# A lower bound for every wave function made of electron pairs in fixed orbitals: 8 electrons in 7 orbitals of the molecule C#CN=O

The molecule C₂HNO (SMILES C#CN=O, with its heavy atoms numbered from the left). It lies in the xy plane. Bond lengths in Å: C1–C2 1.22; C2–N 1.31. We keep 8 electrons in 7 localized RHF/cc-pVDZ orbitals, and freeze the other 20. Filled in the mean field: 1 = σ(C2–N), 2 = p(O), 3 = πz(C1–C2), 4 = π(C1–C2). Empty: 5 = σ*(C2–N), 6 = πz*(C1–C2), 7 = π*(C1–C2). Only h_pp and the Coulomb and exchange integrals are kept, as no others matter below.

H = Σ h_pq E_pq + ½ Σ (pq|rs) (E_pq E_rs − δ_qr E_ps), where E_pq = a†_p↑ a_q↑ + a†_p↓ a_q↓. It is defined by these rounded integrals, in millihartree, with h_pq = h_qp and (pq|rs) = (qp|rs) = (rs|pq). Any others are zero.
h11 = −4095, h22 = −2784, h33 = −3002, h44 = −2855, h55 = −2769, h66 = −2567, h77 = −2656
(11|11) = 829, (11|22) = 323, (11|33) = 421, (11|44) = 363, (11|55) = 741, (11|66) = 383, (11|77) = 433, (22|22) = 797, (22|33) = 208, (22|44) = 186, (22|55) = 328, (22|66) = 197, (22|77) = 207, (33|33) = 460, (33|44) = 426, (33|55) = 423, (33|66) = 462, (33|77) = 440, (44|44) = 483, (44|55) = 372, (44|66) = 449, (44|77) = 481, (55|55) = 721, (55|66) = 389, (55|77) = 442, (66|66) = 513, (66|77) = 465, (77|77) = 514
(12|12) = 4, (13|13) = 31, (14|14) = 14, (15|15) = 169, (16|16) = 22, (17|17) = 24, (23|23) = 1, (25|25) = 12, (26|26) = 1, (27|27) = 1, (34|34) = 18, (35|35) = 21, (36|36) = 124, (37|37) = 13, (45|45) = 15, (46|46) = 14, (47|47) = 133, (56|56) = 23, (57|57) = 33, (67|67) = 19

Proved bounds are rounded outwards, the gaps between them come from the printed numbers, and a number after “at most” is rounded up. Means, estimates and other approximate numbers below are rounded one at a time, so a list of them can miss its exact total in the last digit, and one that shows as zero may just be small.

Let E be the lowest energy of 8 electrons among states in which each of these orbitals is either empty or doubly occupied (seniority zero). They include perfect pairing, the antisymmetrized geminal power and pair coupled cluster in these orbitals, so a lower bound on E limits the expectation value of H in any of those wave functions.

## Pairs as hard-core bosons

Let b_p = a_p↓ a_p↑ and N_p = b_p†b_p, which is 0 or 1. The b of different orbitals commute, and b_p b_p† = 1 − N_p. On these states
H = Σ_p (2 h_pp + (pp|pp)) N_p + Σ_{p<q} (4 (pp|qq) − 2 K_pq) N_p N_q + Σ_{p<q} K_pq (b_p†b_q + b_q†b_p),
with K_pq = (pq|pq). Count departures from the mean-field state Φ by x_i = 1 − N_i for its filled orbitals and x_a = N_a for its empty ones. Then the first two sums are
D = −15331 + 3031 x1 + 1913 x2 + 1424 x3 + 1391 x4 + 2205 x5 + 1021 x6 + 1104 x7 + 1284 x1x2 + 1622 x1x3 + 1424 x1x4 − 2626 x1x5 − 1488 x1x6 − 1684 x1x7 + 830 x2x3 + 744 x2x4 − 1288 x2x5 − 786 x2x6 − 826 x2x7 + 1668 x3x4 − 1650 x3x5 − 1600 x3x6 − 1734 x3x7 − 1458 x4x5 − 1768 x4x6 − 1658 x4x7 + 1510 x5x6 + 1702 x5x7 + 1822 x6x7

## A trial state

Moving a pair from i to a raises D by some Δ. If that were the only excitation, it would have the amplitude −t, with t = K/(Δ/2 + √(Δ²/4 + K²)), and would lower the energy by K t. These are the main ones. Of the twelve excitations with a nonzero K, we keep only the ten with the largest t.

| i → a | K | Δ | t | K t |
| --- | --- | --- | --- | --- |
| 1 → 5 | 169 | 2610 | 0.0645 | 10.9 |
| 1 → 6 | 22 | 2564 | 0.009 | 0.2 |
| 1 → 7 | 24 | 2451 | 0.010 | 0.2 |
| 2 → 5 | 12 | 2830 | 0.0042 | 0.1 |
| 3 → 5 | 21 | 1979 | 0.011 | 0.2 |
| 3 → 6 | 124 | 845 | 0.1437 | 17.8 |
| 3 → 7 | 13 | 794 | 0.016 | 0.2 |
| 4 → 5 | 15 | 2138 | 0.007 | 0.1 |
| 4 → 6 | 14 | 644 | 0.022 | 0.3 |
| 4 → 7 | 133 | 837 | 0.155 | 20.6 |

Tuning the amplitudes numerically for the lowest energy gives
ψ = exp(−0.06 b5†b1 − 0.01 b6†b1 − 0.01 b7†b1 − 0.01 b5†b3 − 0.14 b6†b3 − 0.01 b7†b3 − 0.01 b6†b4 − 0.15 b7†b4) Φ.
Summing exactly over its 19 configurations gives ⟨x⟩ ≈ (0.004, 0.000, 0.019, 0.022, 0.004, 0.019, 0.022). D has the mean −15286.1 and the hops −94.6, both rounded up, so E ≤ −15380.7.

## A nearly linear bound on D

The squares will need a positive multiple of each x, so first get rid of most of D's products. They are large, but they are nearly those of the square of the total charge. With y_i = −x_i and y_a = x_a, the sum Σ y is zero, so we may subtract (Σ λ_p y_p)(Σ y). That takes λ_p + λ_q from the coefficient of each y_p y_q, and λ_p from that of x_p, as x² = x. If every y_p y_q had the same coefficient, taking each λ to be half of it would remove them all. In general we tune the λ numerically for the best final bound, together with the bounds on the products that remain. That tuning allows the square of any combination of the b, or of the b†, and not only the simpler squares in the next section. Tuning the λ, with general squares and nothing rounded, reaches a lower bound of about −15383.6 (computed, not proved). With
λ = (774, −60, 848, 820, 802, 936, 886),
D = −15331 + 2257 x1 + 1973 x2 + 576 x3 + 571 x4 + 1403 x5 + 85 x6 + 218 x7 + 570 x1x2 − 170 x1x4 − 1050 x1x5 + 222 x1x6 − 24 x1x7 + 42 x2x3 − 16 x2x4 − 546 x2x5 + 90 x2x6 + 184 x3x6 + 164 x4x5 − 12 x4x6 + 48 x4x7 − 228 x5x6 + 14 x5x7
Keep each positive product k_ia x_i x_a whose filled and empty orbitals are joined by a hop, and drop the other positive products. Bound each negative one by its own x, using x_p (1 − x_q) ≥ 0:
−170 x1x4 ≥ −170 x1, −1050 x1x5 ≥ −582 x1 − 468 x5, −24 x1x7 ≥ −24 x1, −16 x2x4 ≥ −16 x2, −546 x2x5 ≥ −546 x2, −12 x4x6 ≥ −12 x6, −228 x5x6 ≥ −228 x5
That leaves
D ≥ −15331 + 1481 x1 + 1411 x2 + 576 x3 + 571 x4 + 707 x5 + 73 x6 + 218 x7 + 222 x1x6 + 90 x2x6 + 184 x3x6 + 164 x4x5 + 48 x4x7

## Squares that vanish to first order

To first order in its amplitudes, a state like ψ is annihilated by B_i = b_i† + Σ_a t_ia b_a† and by B_a = b_a + Σ_i t_ia b_i. Subtract Σ z_p B_p†B_p from H. Subtract the square of b_i†b_a + t_ia too, with the weight k_ia, which uses up a kept product and costs k_ia t_ia². That removes the hop between i and a exactly if t_ia = K_ia/(z_i + z_a + k_ia). The squares of the B also contain z_p x_p + r_p (1 − x_p), where r_p = Σ_q z_q t_pq², which we round up, and the r are what lowers the bound. A hop c between two filled or two empty orbitals becomes a square when |c| (x_p + x_q) is added, so that is taken from the x too. The z should be as large as all this allows. Subtracting μ Σ y trades the filled orbitals' coefficients against the empty ones'. The numerically tuned value μ = −248 leaves room for
z = (1194, 1158, 290, 307, 910, 291, 427)
B1 = b1† + (169/2104) b5† + (22/1707) b6† + (24/1621) b7†
B2 = b2† + (12/2068) b5† + (1/1539) b6† + (1/1585) b7†
B3 = b3† + (21/1200) b5† + (124/765) b6† + (13/717) b7†
B4 = b4† + (15/1381) b5† + (14/598) b6† + (133/782) b7†
B5 = b5 + (169/2104) b1 + (12/2068) b2 + (21/1200) b3 + (15/1381) b4
B6 = b6 + (22/1707) b1 + (1/1539) b2 + (124/765) b3 + (14/598) b4
B7 = b7 + (24/1621) b1 + (1/1585) b2 + (13/717) b3 + (133/782) b4

The squares' cross terms also change the hops between two filled or two empty orbitals, to c = K_pq − Σ_s z_s t_ps t_qs. The table below adds up their unrounded sizes for each orbital, and rounds up. The c are about
3.6 for 1–2, 29.0 for 1–3, 12.0 for 1–4, 0.9 for 2–3, −0.1 for 2–4, 15.4 for 3–4, 20.9 for 5–6, 30.9 for 5–7, 16.7 for 6–7

| orbital | coefficient of x, with μ | z | r | sizes of its leftover hops | what is left |
| --- | --- | --- | --- | --- | --- |
| 1 | 1233 | 1194 | 6.02 | 44.7 | 0.32 |
| 2 | 1163 | 1158 | 0.04 | 4.6 | 0.44 |
| 3 | 328 | 290 | 8.07 | 45.3 | 0.77 |
| 4 | 323 | 307 | 12.62 | 27.6 | 1.02 |
| 5 | 955 | 910 | 7.87 | 51.8 | 1.07 |
| 6 | 321 | 291 | 7.99 | 37.6 | 0.39 |
| 7 | 466 | 427 | 9.24 | 47.7 | 0.54 |

No leftover is negative. The terms k t² add up to at most 6.28. Hence E ≥ −15331 − 6.02 − 0.04 − 8.07 − 12.62 − 7.87 − 7.99 − 9.24 − 6.28 = −15389.13.

The lower bound is at most 8.5 below the upper bound. Evaluating each nonnegative part in ψ shows where that slack lies.

| part | slack |
| --- | --- |
| the squares for the filled orbitals | 1.0 |
| the squares for the empty orbitals | 1.0 |
| the squares for the leftover hops | 4.1 |
| the squares of the b_i†b_a + t | 0.3 |
| the products that were dropped or bounded | 1.9 |
| the leftover terms in x, and rounding | 0.1 |
| rounding of the total and of the rows above | 0.1 |

## Putting the other hops to work

A hop K between two filled or two empty orbitals was paid for by the plain square of b_p + b_q or its adjoint, which doesn't vanish on ψ. Use the square of B_p + B_q instead. It pays for part of the main hops as well, and should win back up to about K Σ_s (t_ps + t_qs)².

| hop | K | estimated gain |
| --- | --- | --- |
| 1–2 | 4 | 0.0 |
| 1–3 | 31 | 1.3 |
| 1–4 | 14 | 0.6 |
| 2–3 | 1 | 0.0 |
| 3–4 | 18 | 1.3 |
| 5–6 | 23 | 1.0 |
| 5–7 | 33 | 1.4 |
| 6–7 | 19 | 1.3 |

Do this for 1–3, 1–4, 3–4, 5–6, 5–7 and 6–7, and skip any hop whose estimate is under 5% of the largest. So subtract Σ Z_pq B_p†B_q, where the matrix Z has z on its diagonal and these K off it, and is positive definite. The amplitudes must now solve Σ_j Z_ij t_ja + Σ_b t_ib Z_ba + k_ia t_ia = K_ia, and r_p = Σ t_pq Z_qs t_sp. With μ = −251, take
z = (1228, 1155, 327, 327, 961, 327, 473)
B1 = b1† + 0.0767 b5† + 0.0086 b6† + 0.0111 b7†
B2 = b2† + 0.0057 b5† + 0.0005 b6† + 0.0005 b7†
B3 = b3† + 0.0115 b5† + 0.1469 b6† + 0.0083 b7†
B4 = b4† + 0.0057 b5† + 0.0124 b6† + 0.156 b7†
B5 = b5 + 0.0767 b1 + 0.0057 b2 + 0.0115 b3 + 0.0057 b4
B6 = b6 + 0.0086 b1 + 0.0005 b2 + 0.1469 b3 + 0.0124 b4
B7 = b7 + 0.0111 b1 + 0.0005 b2 + 0.0083 b3 + 0.156 b4

The squares' cross terms also change the hops between two filled or two empty orbitals, to c = K_pq − Z_pq − Σ t_ps Z_su t_uq. The table below adds up their unrounded sizes for each orbital, and rounds up. The c are about
3.6 for 1–2, −1.6 for 1–3, −1.7 for 1–4, 0.9 for 2–3, −0.1 for 2–4, −1.8 for 3–4, −1.8 for 5–6, −1.6 for 5–7, −1.6 for 6–7

| orbital | coefficient of x, with μ | z | r | sizes of its leftover hops | what is left |
| --- | --- | --- | --- | --- | --- |
| 1 | 1230 | 1228 | 5.83 | 7 | 0.83 |
| 2 | 1160 | 1155 | 0.04 | 4.6 | 0.44 |
| 3 | 325 | 327 | 7.35 | 4.4 | 0.95 |
| 4 | 320 | 327 | 11.73 | 3.7 | 1.03 |
| 5 | 958 | 961 | 7.39 | 3.4 | 0.99 |
| 6 | 324 | 327 | 7.35 | 3.5 | 0.85 |
| 7 | 469 | 473 | 8.24 | 3.3 | 0.94 |

No leftover is negative. Rounding the amplitudes leaves hops between filled and empty orbitals whose sizes add up to at most 0.48. The terms k t² add up to at most 5.17. Hence E ≥ −15331 − 5.83 − 0.04 − 7.35 − 11.73 − 7.39 − 7.35 − 8.24 − 0.48 − 5.17 = −15384.58.

The lower bound is at most 3.9 below the upper bound. Evaluating each nonnegative part in ψ shows where that slack lies.

| part | slack |
| --- | --- |
| the squares for the filled orbitals | 0.4 |
| the squares for the empty orbitals | 0.4 |
| the squares for the leftover hops | 0.3 |
| the squares of the b_i†b_a + t | 0.1 |
| the products that were dropped or bounded | 1.9 |
| the leftover terms in x, and rounding | 0.6 |
| rounding of the total and of the rows above | 0.2 |

## Testing a natural-orbital functional

Piris's functional PNOF7 prescribes the means of x_p x_q and b_p†b_q directly, without a wave function. Pair the orbitals as 1–5, 3–6 and 4–7, and let φ_p = √(⟨x_p⟩(1 − ⟨x_p⟩)). The two orbitals of a pair are excited together, with ⟨b_i†b_a⟩ = −φ_i. Orbitals of different pairs are excited independently, and yet have ⟨b_p†b_q⟩ = −φ_p φ_q. With ⟨x⟩ = 0.006, 0.026 and 0.029 for the pairs, which is near its minimum, and 0 for any other orbital, its energy is about −15387.3. That is below the bound, so no paired state has these means, and some part of the proof must be negative for them.

| part | value for PNOF7 |
| --- | --- |
| the squares for the filled orbitals | −3.4 |
| the squares for the empty orbitals | −3.8 |
| the squares for the leftover hops | 0.8 |
| the squares of the b_i†b_a + t | 0.2 |
| the products that were dropped or bounded | 2.8 |
| the leftover terms in x, and rounding | 0.6 |
| rounding of the total and of the rows above | 0.1 |

## Result

So, rounding outwards, −15384.6 ≤ E ≤ −15380.7 is proved for this Hamiltonian. The window is 3.9 millihartree wide, against the 49.7 by which the upper bound lies below the mean-field determinant. Diagonalizing in floating point gives E ≈ −15381.0, which isn't part of the proof.

# The same method for 8 electrons in 7 orbitals of the molecule C#CN=O with its C2–N bond stretched to 1.75 Å

The molecule C₂HNO (SMILES C#CN=O, with its heavy atoms numbered from the left), with its C2–N bond stretched from 1.31 to 1.75 Å. It lies in the xy plane. Bond lengths in Å: C1–C2 1.22. We keep 8 electrons in 7 localized RHF/cc-pVDZ orbitals, and freeze the other 20. Filled in the mean field: 1 = σ(C2–N), 2 = p(O), 3 = πz(C1–C2), 4 = π(C1–C2). Empty: 5 = σ*(C2–N), 6 = πz*(C1–C2), 7 = π*(C1–C2). Only h_pp and the Coulomb and exchange integrals are kept, as no others matter below.

H = Σ h_pq E_pq + ½ Σ (pq|rs) (E_pq E_rs − δ_qr E_ps), where E_pq = a†_p↑ a_q↑ + a†_p↓ a_q↓. It is defined by these rounded integrals, in millihartree, with h_pq = h_qp and (pq|rs) = (qp|rs) = (rs|pq). Any others are zero.
h11 = −3293, h22 = −2670, h33 = −2766, h44 = −2750, h55 = −2725, h66 = −2472, h77 = −2488
(11|11) = 630, (11|22) = 308, (11|33) = 345, (11|44) = 336, (11|55) = 592, (11|66) = 364, (11|77) = 373, (22|22) = 763, (22|33) = 175, (22|44) = 171, (22|55) = 356, (22|66) = 176, (22|77) = 179, (33|33) = 469, (33|44) = 435, (33|55) = 333, (33|66) = 478, (33|77) = 444, (44|44) = 478, (44|55) = 326, (44|66) = 448, (44|77) = 483, (55|55) = 606, (55|66) = 351, (55|77) = 361, (66|66) = 516, (66|77) = 475, (77|77) = 516
(12|12) = 11, (13|13) = 17, (14|14) = 15, (15|15) = 175, (16|16) = 26, (17|17) = 26, (23|23) = 1, (24|24) = 1, (25|25) = 44, (26|26) = 2, (27|27) = 2, (34|34) = 19, (35|35) = 12, (36|36) = 134, (37|37) = 13, (45|45) = 12, (46|46) = 14, (47|47) = 136, (56|56) = 21, (57|57) = 23, (67|67) = 20

Let E be the lowest energy of 8 electrons among states in which each of these orbitals is either empty or doubly occupied (seniority zero).

## Pairs as hard-core bosons

On these states
H = Σ_p (2 h_pp + (pp|pp)) N_p + Σ_{p<q} (4 (pp|qq) − 2 K_pq) N_p N_q + Σ_{p<q} K_pq (b_p†b_q + b_q†b_p),
with K_pq = (pq|pq). Count departures from the mean-field state Φ by x_i = 1 − N_i for its filled orbitals and x_a = N_a for its empty ones. Then the first two sums are
D = −13666 + 2086 x1 + 1987 x2 + 1317 x3 + 1324 x4 + 1098 x5 + 1084 x6 + 1102 x7 + 1210 x1x2 + 1346 x1x3 + 1314 x1x4 − 2018 x1x5 − 1404 x1x6 − 1440 x1x7 + 698 x2x3 + 682 x2x4 − 1336 x2x5 − 700 x2x6 − 712 x2x7 + 1702 x3x4 − 1308 x3x5 − 1644 x3x6 − 1750 x3x7 − 1280 x4x5 − 1764 x4x6 − 1660 x4x7 + 1362 x5x6 + 1398 x5x7 + 1860 x6x7

## A trial state

Of the twelve excitations with a nonzero K, we keep only the ten with the largest t.

| i → a | K | Δ | t | K t |
| --- | --- | --- | --- | --- |
| 1 → 5 | 175 | 1166 | 0.147 | 25.7 |
| 1 → 6 | 26 | 1766 | 0.015 | 0.4 |
| 1 → 7 | 26 | 1748 | 0.015 | 0.4 |
| 2 → 5 | 44 | 1749 | 0.025 | 1.1 |
| 3 → 5 | 12 | 1107 | 0.011 | 0.1 |
| 3 → 6 | 134 | 757 | 0.172 | 23.0 |
| 3 → 7 | 13 | 669 | 0.0194 | 0.3 |
| 4 → 5 | 12 | 1142 | 0.011 | 0.1 |
| 4 → 6 | 14 | 644 | 0.022 | 0.3 |
| 4 → 7 | 136 | 766 | 0.172 | 23.4 |

Tuning the amplitudes numerically for the lowest energy gives
ψ = exp(−0.15 b5†b1 − 0.01 b6†b1 − 0.01 b7†b1 − 0.02 b5†b2 − 0.01 b5†b3 − 0.17 b6†b3 − 0.01 b7†b3 − 0.01 b5†b4 − 0.01 b6†b4 − 0.17 b7†b4) Φ.
Summing exactly over its 30 configurations gives ⟨x⟩ ≈ (0.022, 0.000, 0.028, 0.028, 0.023, 0.028, 0.028). D has the mean −13596.18 and the hops −143.45, both rounded up, so E ≤ −13739.6.

## A nearly linear bound on D

With y_i = −x_i and y_a = x_a, the sum Σ y is zero, so we may subtract (Σ λ_p y_p)(Σ y). Tuning the λ, with general squares and nothing rounded, reaches a lower bound of about −13741.4 (computed, not proved). With
λ = (490, −164, 856, 846, 452, 914, 946),
D = −13666 + 1596 x1 + 2151 x2 + 461 x3 + 478 x4 + 646 x5 + 170 x6 + 156 x7 + 884 x1x2 − 22 x1x4 − 1076 x1x5 − 4 x1x7 + 6 x2x3 − 1048 x2x5 + 50 x2x6 + 70 x2x7 + 126 x3x6 + 52 x3x7 + 18 x4x5 − 4 x4x6 + 132 x4x7 − 4 x5x6
Keep each positive product k_ia x_i x_a whose filled and empty orbitals are joined by a hop, and drop the other positive products. Bound each negative one by its own x, using x_p (1 − x_q) ≥ 0:
−22 x1x4 ≥ −22 x1, −1076 x1x5 ≥ −799 x1 − 277 x5, −4 x1x7 ≥ −4 x1, −1048 x2x5 ≥ −1048 x2, −4 x4x6 ≥ −4 x4, −4 x5x6 ≥ −4 x5
That leaves
D ≥ −13666 + 771 x1 + 1103 x2 + 461 x3 + 474 x4 + 365 x5 + 170 x6 + 156 x7 + 50 x2x6 + 70 x2x7 + 126 x3x6 + 52 x3x7 + 18 x4x5 + 132 x4x7

## Squares that vanish to first order

Subtract Σ z_p B_p†B_p from H. Subtract the square of b_i†b_a + t_ia too, with the weight k_ia, which uses up a kept product and costs k_ia t_ia². That removes the hop between i and a exactly if t_ia = K_ia/(z_i + z_a + k_ia). The numerically tuned value μ = −155 leaves room for
z = (594, 938, 285, 300, 499, 301, 285)
B1 = b1† + (175/1093) b5† + (26/895) b6† + (26/879) b7†
B2 = b2† + (44/1437) b5† + (2/1289) b6† + (2/1293) b7†
B3 = b3† + (12/784) b5† + (134/712) b6† + (13/622) b7†
B4 = b4† + (12/817) b5† + (14/601) b6† + (136/717) b7†
B5 = b5 + (175/1093) b1 + (44/1437) b2 + (12/784) b3 + (12/817) b4
B6 = b6 + (26/895) b1 + (2/1289) b2 + (134/712) b3 + (14/601) b4
B7 = b7 + (26/879) b1 + (2/1293) b2 + (13/622) b3 + (136/717) b4

The squares' cross terms also change the hops between two filled or two empty orbitals, to c = K_pq − Σ_s z_s t_ps t_qs. The table below adds up their unrounded sizes for each orbital, and rounds up. The c are about
8.5 for 1–2, 14.0 for 1–3, 12.0 for 1–4, 0.7 for 2–3, 0.7 for 2–4, 16.4 for 3–4, 17.3 for 5–6, 19.2 for 5–7, 17.0 for 6–7

| orbital | coefficient of x, with μ | z | r | sizes of its leftover hops | what is left |
| --- | --- | --- | --- | --- | --- |
| 1 | 616 | 594 | 13.3 | 34.6 | 0.7 |
| 2 | 948 | 938 | 0.47 | 9.9 | 0.57 |
| 3 | 306 | 285 | 10.91 | 31.1 | 0.81 |
| 4 | 319 | 300 | 10.53 | 29.2 | 0.33 |
| 5 | 520 | 499 | 16.24 | 36.5 | 0.74 |
| 6 | 325 | 301 | 10.77 | 34.4 | 0.37 |
| 7 | 311 | 285 | 11.44 | 36.3 | 1.14 |

No leftover is negative. The terms k t² add up to at most 9.24. Hence E ≥ −13666 − 13.3 − 0.47 − 10.91 − 10.53 − 16.24 − 10.77 − 11.44 − 9.24 = −13748.9.

The lower bound is at most 9.3 below the upper bound.

| part | slack |
| --- | --- |
| the squares for the filled orbitals | 1.0 |
| the squares for the empty orbitals | 0.7 |
| the squares for the leftover hops | 6.0 |
| the squares of the b_i†b_a + t | 0.4 |
| the products that were dropped or bounded | 1.1 |
| the leftover terms in x, and rounding | 0.1 |

## Putting the other hops to work

A hop K between two filled or two empty orbitals was paid for by the plain square of b_p + b_q or its adjoint, which doesn't vanish on ψ. Use the square of B_p + B_q instead.

| hop | K | estimated gain |
| --- | --- | --- |
| 1–2 | 11 | 0.4 |
| 1–3 | 17 | 1.4 |
| 1–4 | 15 | 1.2 |
| 2–3 | 1 | 0.0 |
| 2–4 | 1 | 0.0 |
| 3–4 | 19 | 1.7 |
| 5–6 | 21 | 1.7 |
| 5–7 | 23 | 1.8 |
| 6–7 | 20 | 1.9 |

Do this for 1–2, 1–3, 1–4, 3–4, 5–6, 5–7 and 6–7, and skip any hop whose estimate is under 5% of the largest. So subtract Σ Z_pq B_p†B_q, where the matrix Z has z on its diagonal and these K off it, and is positive definite. The amplitudes must now solve Σ_j Z_ij t_ja + Σ_b t_ib Z_ba + k_ia t_ia = K_ia, and r_p = Σ t_pq Z_qs t_sp. With μ = −152, take
z = (624, 947, 313, 326, 526, 326, 313)
B1 = b1† + 0.1509 b5† + 0.0203 b6† + 0.0206 b7†
B2 = b2† + 0.0287 b5† + 0.0009 b6† + 0.0008 b7†
B3 = b3† + 0.0065 b5† + 0.1741 b6† + 0.0084 b7†
B4 = b4† + 0.0062 b5† + 0.0104 b6† + 0.1753 b7†
B5 = b5 + 0.1509 b1 + 0.0287 b2 + 0.0065 b3 + 0.0062 b4
B6 = b6 + 0.0203 b1 + 0.0009 b2 + 0.1741 b3 + 0.0104 b4
B7 = b7 + 0.0206 b1 + 0.0008 b2 + 0.0084 b3 + 0.1753 b4

The squares' cross terms also change the hops between two filled or two empty orbitals, to c = K_pq − Z_pq − Σ t_ps Z_su t_uq. The table below adds up their unrounded sizes for each orbital, and rounds up. The c are about
−2.3 for 1–2, −2.4 for 1–3, −2.4 for 1–4, 0.7 for 2–3, 0.7 for 2–4, −1.7 for 3–4, −2.8 for 5–6, −2.8 for 5–7, −2.0 for 6–7

| orbital | coefficient of x, with μ | z | r | sizes of its leftover hops | what is left |
| --- | --- | --- | --- | --- | --- |
| 1 | 619 | 624 | 12.54 | 7.2 | 0.34 |
| 2 | 951 | 947 | 0.44 | 3.8 | 0.64 |
| 3 | 309 | 313 | 10.04 | 4.9 | 1.14 |
| 4 | 322 | 326 | 9.8 | 4.9 | 0.9 |
| 5 | 517 | 526 | 15.18 | 5.7 | 0.48 |
| 6 | 322 | 326 | 9.98 | 4.9 | 1.08 |
| 7 | 308 | 313 | 10.48 | 4.9 | 0.58 |

No leftover is negative. Rounding the amplitudes leaves hops between filled and empty orbitals whose sizes add up to at most 0.33. The terms k t² add up to at most 7.88. Hence E ≥ −13666 − 12.54 − 0.44 − 10.04 − 9.8 − 15.18 − 9.98 − 10.48 − 0.33 − 7.88 = −13742.67.

The lower bound is at most 3.1 below the upper bound.

| part | slack |
| --- | --- |
| the squares for the filled orbitals | 0.3 |
| the squares for the empty orbitals | 0.2 |
| the squares for the leftover hops | 0.7 |
| the squares of the b_i†b_a + t | 0.3 |
| the products that were dropped or bounded | 1.1 |
| the leftover terms in x, and rounding | 0.5 |

## Testing a natural-orbital functional

Piris's functional PNOF7 prescribes the means of x_p x_q and b_p†b_q directly, without a wave function. Pair the orbitals as 1–5, 3–6 and 4–7, and let φ_p = √(⟨x_p⟩(1 − ⟨x_p⟩)). With ⟨x⟩ = 0.028, 0.039 and 0.039 for the pairs, which is near its minimum, and 0 for any other orbital, its energy is about −13750.8. That is below the bound, so no paired state has these means, and some part of the proof must be negative for them.

| part | value for PNOF7 |
| --- | --- |
| the squares for the filled orbitals | −5.6 |
| the squares for the empty orbitals | −6.6 |
| the squares for the leftover hops | 2.1 |
| the squares of the b_i†b_a + t | 0.5 |
| the products that were dropped or bounded | 1.0 |
| the leftover terms in x, and rounding | 0.5 |

## Result

So, rounding outwards, −13742.7 ≤ E ≤ −13739.6 is proved for this Hamiltonian. The window is 3.1 millihartree wide, against the 73.6 by which the upper bound lies below the mean-field determinant. Diagonalizing in floating point gives E ≈ −13739.7, which isn't part of the proof.